Rydberg blockade on a 12-site patch of the triangular lattice, at detuning Δ = 0.5

12 atoms sit on a triangular grid of spacing 1 (dots are empty):
 .   1   .   .
   2   3   4
 5   6   7   8
   9  10  11
 .  12   .   .
A radius of 1.3 blockades 23 pairs: 1–2, 1–3, 2–3, 2–5, 2–6, 3–4, 3–6, 3–7, 4–7, 4–8, 5–6, 5–9, 6–7, 6–9, 6–10, 7–8, 7–10, 7–11, 8–11, 9–10, 9–12, 10–11, 10–12. No such pair may be doubly excited. In units of half the Rabi frequency, H = −Σ σˣᵢ − Δk on the allowed configurations, where k counts excited atoms and Δ = 0.5. Bound the lowest energy E₀.

Bounds, including those on Hψ/ψ, ⟨k⟩ and the cliques' levels, are rounded outwards (lower ones down, upper ones up). Widths come from the printed bounds.

Keeping the blockade only inside the cliques {1,2,3}, {4,8}, {5,6,9}, {7,10,11}, {12} enlarges the space, which can only lower the energy. Each clique is then a superatom whose drive grows as √size, with lowest level −(0.5 + √(0.25 + 4×3))/2 = −2, −(0.5 + √(0.25 + 4×2))/2 > −1.687 and −(0.5 + √(0.25 + 4×1))/2 > −1.281, so E₀ ≥ −3×2 − 1.687 − 1.281 = −8.968.

Off-diagonal elements are ≤ 0, so E₀ ≥ min Hψ/ψ for any ψ > 0 (Barta). The N(k) configurations with k excitations leave at most F(k) atoms free to be excited. Take ψ = 0.76ᵏ. Then Hψ/ψ (last column) is lowest for an excited set that leaves the most free:
k | N | such a set | its free atoms | F | −k/0.76 − 0.5k − 0.76F ≥
0 | 1 | {} | {1…12} | 12 | −9.12
1 | 12 | {1} | {4…12} | 9 | −8.66
2 | 43 | {1,4} | {5,6,9,10,11,12} | 6 | −8.2
3 | 54 | {1,4,11} | {5,6,9,12} | 4 | −8.49
4 | 20 | {1,4,11,12} | {5,6} | 2 | −8.79
5 | 2 | {1,4,5,11,12} | {} | 0 | −9.08
So this ψ gives E₀ ≥ −9.12. From above, ψ = 0.7ᵏ weights the rows by N×0.49ᵏ ≈ 1, 5.88, 10.3, 6.35, 1.15, 0.0565. The unrounded weights give ⟨k⟩ ≥ 2.038, so E₀ ≤ −(0.5 + 2/0.7)⟨k⟩ ≤ −6.84.

Now let ψ be any function of k. Barta gives E₀ ≥ −8.53 if every ratio r(k) = ψ(k+1)/ψ(k) has F(k)r(k) ≤ 8.53 − 0.5k − k/r(k−1). Rounding each down:
  r(0) = 8.53/12 → 0.7108
  r(1) = (8.53 − 0.5 − 1/0.7108)/9 → 0.7359
  r(2) = (8.53 − 1 − 2/0.7359)/6 → 0.802
  r(3) = (8.53 − 1.5 − 3/0.802)/4 → 0.8223
  r(4) = (8.53 − 2 − 4/0.8223)/2 → 0.8327
and finally 8.53 − 2.5 − 5/0.8327 ≈ 0.025 ≥ 0. This is a tridiagonal eigenproblem with squared off-diagonals (k+1)F(k) = 12, 18, 18, 16, 10. Rayleigh's upper bound replaces F(k) by its mean (k+1)N(k+1)/N(k), giving 12, 2²×43/12 ≈ 14.3, 3²×54/43 ≈ 11.3, 4²×20/54 ≈ 5.93, 5²×2/20 ≈ 2.50.

Or each excited atom brings its own factor:
atoms | neighbours | factor | true occupation ≈
1, 12 | 1: {2,3} | 0.87 | 0.47
4, 11 | 4: {3,7,8} | 0.93 | 0.41
5 | 5: {2,6,9} | 0.75 | 0.30
8 | 8: {4,7,11} | 0.61 | 0.08
2, 9 | 2: {1,3,5,6} | 0.49 | 0.05
3, 10 | 3: {1,2,4,6,7} | 0.61 | 0.04
6 | 6: {2,3,5,7,9,10} | 0.75 | 0.16
7 | 7: {3,4,6,8,10,11} | 0.38 | 0.03
Of the 132 configurations, none is worse than the first of these three:
  none excited, all free: −2×0.87 − 2×0.49 − 3×0.61 − 2×0.93 − 2×0.75 − 0.38 ≥ −8.290
  {1,4,6,11,12} excited, none free: −2.5 − 2/0.87 − 2/0.93 − 1/0.75 ≥ −8.283
  {1,4,5,11,12} excited, none free: −2.5 − 2/0.87 − 2/0.93 − 1/0.75 ≥ −8.283
So E₀ ≥ −8.290, against −9.12 with one factor.

Barta's and Rayleigh's bounds, each optimized separately, with parameters counted after symmetry and widths relative to the 4.7594 that driving provably gains below −2.5:
  ψ(k), from the two tridiagonal eigenvalues (5 parameters): [−8.5283, −6.8922], 34%
  a factor per excited atom (8 parameters): [−8.2747, −7.2293], 22%
  × a function of k (12 parameters): [−7.7663, −7.2389], 11%
  × a factor per free atom (19 parameters): [−7.3674, −7.2573], 2.3%
  × pair factors at distance 2 in the blockade graph (31 parameters): [−7.3252, −7.2583], 1.4%
  eigenvector (all 132 configurations): [−7.2595, −7.2594]

Elsewhere ψ(k) gives [−2.59, −2.42] at Δ = −4, [−7.24, −5.95] at Δ = 0, [−13.68, −11.44] at Δ = 2 and [−100.50, −100.12] at Δ = 20. For large Δ the ends approach −5Δ − 10/Δ and −5Δ − 2.50/Δ.